Eleven strictly correlated electrons in a Gaussian cloud with a super-Gaussian core

In continuous three-dimensional space, eleven electrons have a density ρ that is the sum of a part ∝ exp(−r³), holding 8, and a part ∝ exp(−r²/4), holding 3. Pairs at distance d repel with w = 1/d. V is the least mean repulsion of any plan, a joint distribution of the 11 positions with density ρ.

Bounds on V are rounded outwards (lower ones down, upper ones up), and percentages come from the printed numbers unless stated otherwise.

A first bound uses only ∫r²ρ ≈ 8·0.903 + 3·6 ≈ 25.2. As Σ_{i<j} d² = 11Σ|r_i|² − |Σr_i|², the mean d² of the 55 pairs is at most about (1/5)·25.2 = 5.04, and since w is falling and convex in d², V is at least 55 times w at that d²: V ≥ 24.4.

Upper bounds. The mean number N(r) within r is 1, 2, … at r = 0.505, 0.651, 0.765, 0.867, 0.969, 1.08, 1.20, 1.38, 1.79, 2.61. Cut ρ into 2200 thin shells of equal weight, deal them into 200 equally likely configurations, optimize each one's angles and rotate it at random. Placing electrons at N(r) = t, 1 + t, 2 + t, … for 0 < t < 1 gives V ≤ 34.547, the zigzag t, 2 − t, 2 + t, 4 − t, 4 + t, … gives 34.465, and annealing the deal gives 34.450 (8 s).

Lower bounds. Suppose w ≥ g = u(r) + u(r′) + Σ_{l≤L} K_l(r, r′) P_l(cos θ) at all radii and mutual angles θ, where each kernel K_l is positive semidefinite. Summed over all pairs and self-pairs, its term is a sum of squared multipole moments, which average at least those of ρ (zero for l > 0). So V ≥ 10∫ρu + ½∬ρρK₀ − ½Σ∫ρK_l(r, r). A semidefinite program finds g in 20 radial splines, and interval arithmetic checks it everywhere, lowering it slightly where needed. Gaps to the best plan are relative to its repulsion:
L | unknowns | V ≥ | gap | time | g at r = r′ = 1
0 | 210 | 25.908 | 25% | 5 s | 0.500
1 | 420 | 33.026 | 4.1% | 8 s | 0.703 + 0.287 cos θ
2 | 630 | 34.134 | 0.92% | 10 s | 0.765 + 0.386 cos θ + 0.121 P₂
3 | 840 | 34.390 | 0.17% | 13 s | 0.800 + 0.447 cos θ + 0.192 P₂ + 0.052 P₃
4 | 1050 | no gain | 0.17% | 15 s | 0.800 + 0.448 cos θ + 0.193 P₂ + 0.052 P₃
Terms of g under 0.0005 in size are left out.

So 34.390 ≤ V ≤ 34.450. What follows is uncertified. In the best plan, multipole fluctuations account for 8% of the unrounded gap (l = 1), 14% (l = 2) and 5% (l = 3). The rest is any other l, w − g on the plan's pairs, and discretization.

The bound's derivative approximates the Kantorovich potential v = δV/δρ; a trap −v would balance the repulsion. The last three columns are averages over the best plan, for an electron at r and for the count within r:
r | N(r) | ρ | v − v(3.8) | r² × outward force | distance to nearest neighbour | count's variance
0.29 | 0.20 | 1.9 | 7.15 | 0.19 | 0.86 | 0.16
0.42 | 0.59 | 1.8 | 6.82 | 0.53 | 0.85 | 0.24
0.61 | 1.69 | 1.6 | 6.20 | 1.37 | 0.86 | 0.22
0.74 | 2.77 | 1.3 | 5.72 | 2.11 | 0.91 | 0.68
0.85 | 3.83 | 1.1 | 5.29 | 2.77 | 0.93 | 0.67
0.96 | 4.92 | 0.84 | 4.88 | 3.43 | 0.97 | 0.63
1.1 | 6.20 | 0.55 | 4.37 | 4.23 | 1.0 | 0.28
1.2 | 6.97 | 0.39 | 4.03 | 4.76 | 1.1 | 0.60
1.4 | 8.07 | 0.16 | 3.40 | 5.67 | 1.2 | 0.56
2 | 9.28 | 0.025 | 1.99 | 7.43 | 1.6 | 0.21
3 | 10.36 | 0.0071 | 0.634 | 8.78 | 2.4 | 0.24
3.8 | 10.80 | 0.0018 | 0 | 9.29 | 3.1 | 0.16

How closely the rounded series for g follow w at r = r′ = 1:
θ | w | L = 1 | L = 2 | L = 3
15° | 3.831 | 0.980 | 1.247 | 1.446
30° | 1.932 | 0.952 | 1.175 | 1.324
45° | 1.307 | 0.906 | 1.068 | 1.155
60° | 1.000 | 0.847 | 0.943 | 0.977
75° | 0.821 | 0.777 | 0.817 | 0.821
90° | 0.707 | 0.703 | 0.705 | 0.704
105° | 0.630 | 0.629 | 0.617 | 0.626
120° | 0.577 | 0.560 | 0.557 | 0.575
150° | 0.518 | 0.454 | 0.506 | 0.516
180° | 0.500 | 0.416 | 0.500 | 0.493

Each program's dual is a relaxed pair distribution. In any plan 11 + 2⟨Σ_{i<j} P_l(cos θ)⟩ is a mean square, but these distributions need to keep it nonnegative only for l ≤ L:
l | L = 1 | L = 2 | L = 3 | plan
1 | 0.3 | 0.1 | 0.1 | 0.2
2 | −39 | 2.1 | 1.3 | 1.5
3 | 25 | −28 | 3 | 2.5
4 | 44 | 52 | 10 | 7
5 | −5 | −1.9 | 30 | 28
6 | −9 | 28 | 11 | 11

Some of the plan's configurations, as radii and angles from the outermost, with their repulsion before rounding:
3.1 at 0°, 2.8 at 113°, 1.2 at 79°, 1.1 at 78°, 1.1 at 144°, 1.1 at 142°, 1.0 at 75°, 0.98 at 73°, 0.71 at 3°, 0.66 at 108°, 0.23 at 118°: repulsion 34.4
2.8 at 0°, 2.5 at 103°, 1.3 at 87°, 1.3 at 155°, 1.1 at 81°, 1.1 at 76°, 1.0 at 133°, 0.89 at 62°, 0.64 at 15°, 0.61 at 107°, 0.33 at 126°: repulsion 34.6
3.7 at 0°, 1.7 at 160°, 1.7 at 82°, 1.4 at 94°, 1.3 at 94°, 1.0 at 45°, 0.85 at 130°, 0.75 at 45°, 0.72 at 123°, 0.63 at 52°, 0.40 at 120°: repulsion 34.5
3.6 at 0°, 1.8 at 148°, 1.7 at 85°, 1.5 at 101°, 1.1 at 81°, 0.95 at 45°, 0.94 at 145°, 0.77 at 34°, 0.65 at 115°, 0.60 at 69°, 0.45 at 120°: repulsion 34.3
3.2 at 0°, 2.1 at 134°, 1.7 at 92°, 1.4 at 89°, 1.1 at 81°, 1.0 at 153°, 0.83 at 37°, 0.81 at 43°, 0.70 at 122°, 0.51 at 78°, 0.49 at 119°: repulsion 34.3